H in a slab of width 12 and in a magnetic field of 0.3, m = −1: a lower bound from the local energy, built term by term

An electron moves at distance r from a nucleus of charge 1 fixed at the origin. A magnetic field of strength 0.3 is parallel to z. In the symmetric gauge, and with spin left out, it adds 0.3²/8 times the squared distance from the axis, and 0.3/2 times the angular momentum about it. A hard wall confines it to −6 ≤ z ≤ 6. E is the lowest level with angular momentum −1 about the z axis. In atomic units
  H = −∇²/2 + V, with V = −1/r + 9(r² − z²)/800 − 3/20.
A large variational calculation gives E ≈ −0.136619 (computed). The task is to prove a lower bound without a basis set.

The configurations are |z| ≤ r with −6 ≤ z ≤ 6. The lowest state is unique and has no nodes beyond those that its symmetry forces, so it is χ times a function of r and z that is even in z, where χ = x − iy. As ∇²χ = 0, ∇²(χf) = χΔf, where Δf = ∇²f + 2∇χ·∇f/χ. Then
  |∇r|² = 1, |∇z|² = 1, ∇r·∇z = z/r, Δr = 4/r, Δz = 0.

The local energy of φ = χ exp(−S) is
  W = Hφ/φ = V + ΔS/2 − |∇S|²/2.
For any state ψ of this form, integration by parts gives ⟨ψ|H − W|ψ⟩ = ∫|∇ψ − ψ∇φ/φ|²/2 ≥ 0, so E ≥ inf W (Barta's inequality). Here S must be finite inside the region. It may have cusps, but no kink across a surface, which would add a delta function to W. W is concave in the coefficients of S, so optimizing them is a convex problem with one constraint for each configuration, and only a few constraints are active. Adding a multiple of f to S changes W at the rate Δf/2 − ∇S·∇f. It can raise the best bound by at most its coefficient times the sum of these rates, weighted by the active constraints' Lagrange multipliers. Limits are for ε → 0⁺. Where W diverges, the constraint is that its leading coefficient is not negative, and the rates are those of that coefficient. The rates use the printed coefficients. Multipliers and optimized values are only computed. The multipliers add up to 1, apart from those where W diverges, and negligible ones are left out. “Proved” means that W ≥ the bound, with its denominators cleared, was verified rigorously for all configurations by Bernstein subdivision. Proved bounds are rounded down, and the gaps and their percentages come from the bounds and E as printed.

Start with S = αr + β ln(36 − z²), for which
  W = (2α − 1)/r + 9(r² − z²)/800 − α²/2 − 3/20 − β/(36 − z²) + 2αβz²/(r(36 − z²)) − 2(β² + β)z²/(36 − z²)².
With β = 0 and α = 0.5, E ≥ −0.275 is proved, which leaves a gap of 0.14 to the computed E.
At the optimum, the active constraints are:
  (1) r = 5, z = 5 (along +z): multiplier 0.54
  (2) r = 4.5, z = 4.5 (along +z): W = −α²/2 + 4αβ/7 − 8β²/49 + 4α/9 − 100β/441 − 67/180, multiplier 0.46
  (3) r = ε, z = 0 (at the origin, at 90° to +z): εW → 2α − 1, multiplier 0.04
Constraint (1) lies on r = z, where
  W = (2α − 1)/z − 3/20 − β/(36 − z²) − 2βz²/(36 − z²)² − (α − 2βz/(36 − z²))²/2.

Each new term comes from a scan of simple ones, with constants sized from the variational wave function. Every candidate in turn is added, with all the coefficients roughly optimized, and one is picked by how much of the gap it closes, with a penalty for a long Δf. The other candidates shown are sampled afterwards, favouring those that gain, but leaving out any that beat it or nearly tie. Pairs of the candidates shown are tried too, though some may be skipped. A pair is kept only if it looks clearly better than those tried that include the term picked and have no tiny coefficient. The search also tries dropping a term that it added earlier, or changing any constant in it. These tries are reported only when they are adopted.

Round 1. About 40 candidates are tried for a term γf, including these:
  f = z²/r, Δf = 2/r − 6z²/r³.
  f = (r² − z²)/(10 + r), Δf = 8/(10 + r) − 8r/(10 + r)² + 8z²/(r(10 + r)²) + 2r²/(10 + r)³ − 2z²/(10 + r)³.
  f = (r² − z²)/(30 + r²), Δf = 8/(30 + r²) − 18r²/(30 + r²)² + 18z²/(30 + r²)² + 8r⁴/(30 + r²)³ − 8r²z²/(30 + r²)³.
  f = r² − z², Δf = 8.
  f = r², Δf = 10.
  f = z²/(10 + r), Δf = 2/(10 + r) − 8z²/(r(10 + r)²) + 2z²/(10 + r)³.
  f = r²/(1 + r), Δf = 10/(1 + r) − 8r/(1 + r)² + 2r²/(1 + r)³.
With all the coefficients optimized again:
  f | rates at (1), (2), (3) | weighted sum | best γ | bound
  z²/r | −0.9, −0.94, 1 | −0.88 | −0.11 | −0.206
  (r² − z²)/(10 + r) | 0.27, 0.28, 0 | 0.27 | 0.57 | −0.170
  (r² − z²)/(30 + r²) | 0.073, 0.080, 0 | 0.076 | 1.3 | −0.191
  r² − z² | 4, 4, 0 | 4 | 0.044 | −0.153
  r² | 0, 0.5, 0 | 0.23 | no gain (meaning under about 1% of what is left to gain)
  z²/(10 + r) | −0.29, −0.27, 0 | −0.28 | −0.40 | −0.192
  r²/(1 + r) | −0.093, −0.048, 0 | −0.072 | no gain
Keep r² − z², so that S = αr + β ln(36 − z²) + γ(r² − z²).
With γ = 0.044, β = −0.4 and α = 0.5, E ≥ −0.1535 is proved, which leaves a gap of 0.017.
At the optimum, the active constraints are:
  (1) r = 2.94, z = 0 (at 90° to +z): multiplier 0.9
  (2) r = 4.8, z = 4.8 (along +z): multiplier 0.1
  (3) r = ε, z = 0 (at the origin, at 90° to +z): εW → 2α − 1, multiplier 0.056
Constraint (1) lies on z = 0, where
  W = (2α − 1)/r − β/36 + 4γ − 3/20 + 9r²/800 − (α + 2γr)²/2.

Round 2. About 40 candidates are tried for a term δf, including these:
  f = z²/(1 + r), Δf = 2/(1 + r) − 8z²/(r(1 + r)²) + 2z²/(1 + r)³.
  f = r².
  f = (r² − z²)/(10 + r).
  f = ln(3 + r²), Δf = 10/(3 + r²) − 4r²/(3 + r²)².
  f = z²/(3 + r)², Δf = 2/(3 + r)² − 16z²/(r(3 + r)³) + 6z²/(3 + r)⁴.
  f = ln(1 + r), Δf = 4/(r(1 + r)) − 1/(1 + r)².
  f = ln(10 + z²), Δf = 2/(10 + z²) − 4z²/(10 + z²)².
With all the coefficients optimized again:
  f | rates at (1), (2), (3) | weighted sum | best δ | bound
  z²/(1 + r) | 0.25, −1.1, 0 | 0.12 | 0.055 | −0.1495
  r² | 0.54, −2.6, 0 | 0.23 | 0.0094 | −0.1520
  (r² − z²)/(10 + r) | −0.063, 0.27, 0 | −0.030 | −0.45 | −0.1410
  ln(3 + r²) | −0.081, −0.17, 0 | −0.090 | −0.18 | −0.1483
  z²/(3 + r)² | 0.028, −0.094, 0 | 0.016 | 0.38 | −0.1495
  ln(1 + r) | −0.052, −0.080, 2 | 0.057 | 0.10 | −0.1504
  ln(10 + z²) | 0.1, −0.24, 0 | 0.066 | 0.089 | −0.1483
Keep (r² − z²)/(10 + r), so that S = αr + β ln(36 − z²) + γ(r² − z²) + δ(r² − z²)/(10 + r).
With δ = −0.45, γ = 0.0746, β = −0.346 and α = 0.5013, E ≥ −0.1411 is proved, which leaves a gap of 0.0045.
At the optimum, the active constraints are:
  (1) r = 3.5, z = 0 (at 90° to +z): multiplier 0.509
  (2) r = 1.8, z = 0 (at 90° to +z): multiplier 0.35
  (3) r = 4.5, z = 4.5 (along +z): multiplier 0.14
  (4) r = 30, z = 0 (at 90° to +z): multiplier 0.001

Round 3. About 35 candidates are tried for a term ηf, including these:
  f = ln(10 + z²).
  f = z²/(10 + r).
  f = z⁴/(3 + r)², Δf = 12z²/(3 + r)² − 24z⁴/(r(3 + r)³) + 6z⁴/(3 + r)⁴.
  f = z², Δf = 2.
  f = z⁴, Δf = 12z².
  f = ln(30 + r²), Δf = 10/(30 + r²) − 4r²/(30 + r²)².
  f = z²/(10 + r)², Δf = 2/(10 + r)² − 16z²/(r(10 + r)³) + 6z²/(10 + r)⁴.
With all the coefficients optimized again:
  f | rates at (1), (2), (3), (4) | weighted sum | best η | bound
  ln(10 + z²) | 0.1, 0.1, −0.22, 0.1 | 0.055 | 0.044 | −0.1389
  z²/(10 + r) | 0.074, 0.085, −0.38, 0.025 | 0.014 | 0.054 | −0.1404
  z⁴/(3 + r)² | 0, 0, −3.2, 0 | −0.45 | −0.0081 | −0.1380
  z² | 1, 1, −5.3, 1 | 0.12 | 0.0078 | −0.1404
  z⁴ | 0, 0, −130, 0 | −18 | −0.00020 | −0.1387
  ln(30 + r²) | −0.031, 0.075, −0.042, −0.29 | 0.0043 | 0.075 | −0.1408
  z²/(10 + r)² | 0.0055, 0.0072, −0.026, 0.00063 | 0.0017 | 0.36 | −0.1405
Keep z⁴/(3 + r)², so that S = αr + β ln(36 − z²) + γ(r² − z²) + δ(r² − z²)/(10 + r) + ηz⁴/(3 + r)².
With η = −0.008, δ = −0.44, γ = 0.0742, β = −0.48 and α = 0.5005, E ≥ −0.13806 is proved, which leaves a gap of 0.0014.

So far, S = 0.5005r − 0.48 ln(36 − z²) + 0.0742(r² − z²) − 0.44(r² − z²)/(10 + r) − 0.008z⁴/(3 + r)²
gives E ≥ −0.13806. The gap is 1.0% of the first one. Optimized, all the terms give −0.13803, and leaving out one that was added earlier would give:
  without r² − z²: −0.160
  without (r² − z²)/(10 + r): −0.1471

The search went further. Those steps are left out, as each gained little or was not proved, but they did lead to a better bound. The best one proved is E ≥ −0.13788, which leaves a gap of 0.0013, and comes from
  S = 0.5009r − 0.597 ln(36 − z²) + 0.07465(r² − z²) − 0.407(r² − z²)/(10 + r) − 0.011z⁴/(3 + r)² − 0.04r²/(10 + r).